Inner projections for two anyons with statistics parameter 1/4 in a trap, with van der Waals repulsion

Two anyons in a plane gain the phase exp(iπα), α = 1/4, on exchange, and their wavefunction vanishes at contact. They have H = ½(p₁² + p₂² + r₁² + r₂²) + V in oscillator units, with V = 5/r⁶ at distance r. E is the lowest level with relative angular momentum α and an unexcited centre of mass.

Bounds are rounded outwards (lower ones down, upper ones up). Gaps come from the printed numbers.

Write the state as f(r) times the free r^(1/4) exp(−r²/4). On f, H = 9/4 + K + V, and means ⟨…⟩ have the weight r^(3/2) exp(−r²/2). Here Krᵏ = k rᵏ − k(k + 1/2) rᵏ⁻², so Kr = −(3/2)/r + r, Kr² = −5 + 2r², Kr³ = −(21/2)r + 3r³ and Kr⁴ = −18r² + 4r⁴. Its levels are 0, 2, 4, … ⟨Krᵏ⟩ = 0 and ⟨r⟩ = μ = √2 Γ(7/4)/Γ(5/4) ≈ 1.433966 give ⟨r⁻¹⟩ = (2/3)μ, ⟨r²⟩ = 5/2, ⟨r³⟩ = (7/2)μ, ⟨r⁴⟩ = 45/4, ⟨r⁵⟩ = (77/4)μ, ⟨r⁶⟩ = 585/8, ⟨r⁷⟩ = (1155/8)μ, ⟨r⁸⟩ = 9945/16, ⟨r⁹⟩ = (21945/16)μ, ⟨r¹⁰⟩ = 208845/32, ⟨r¹¹⟩ = (504735/32)μ, ⟨r¹²⟩ = 5221125/64, ⟨r¹³⟩ = (13627845/64)μ and ⟨r¹⁴⟩ = 151412625/128.

Schwarz's inequality gives V ≥ |g⟩⟨g|/⟨g²/V⟩ for any g. Choosing g = (K − ε)f makes this weaker repulsion solvable: it lifts as many of K's levels above ε as the quadratic form G = ⟨fg⟩ + ⟨g²/V⟩ has negative directions. Try f = 1, with Kf = 0 and 1/V = r⁶/5:
⟨r⁶f²⟩ = ⟨r⁶⟩ = 585/8.
So G = (117/8)ε² − ε, negative from 0 to 0.068. Hence E − 9/4 ≥ 0.068.

At ε = 0.987, one level must be lifted:
f = 1 − 1.915r − 0.5118r² + 0.136r³ − 0.01148r⁴
g ≈ 2.8725/r + 1.572 − 1.4529r − 0.311813r² + 0.273768r³ − 0.0345892r⁴ (used unrounded)
⟨fg⟩ ≈ −2.30526
⟨g²/V⟩ ≈ 2.30489.
G ≈ −0.00037 < 0, so E − 9/4 ≥ 0.987. Bazley's projection on 1, 2, 4, 8 and 16 of K's eigenfunctions gives 0.068, 0.211, 0.634, 1.028 and 1.058.

Building f from the first n of 1, r, r², …, with Rayleigh–Ritz in r², r³, r⁴, …, encloses E − 9/4. Gaps are relative to V's shift of this level, about 1.08.
n | lower | upper | gap | time
2 | 0.70 | 1.41 | 66% | 6 ms
3 | 0.96 | 1.20 | 22% | 10 ms
4 | 0.96 | 1.15 | 18% | 20 ms
6 | 1.031 | 1.128 | 9.0% | 20 ms
8 | 1.070 | 1.095 | 2.3% | 30 ms
12 | 1.0789 | 1.0876 | 0.81% | 70 ms
16 | 1.0818 | 1.0844 | 0.24% | 0.11 s
24 | 1.08311 | 1.08341 | 0.028% | 0.24 s
So 3.33311 ≤ E ≤ 3.33341.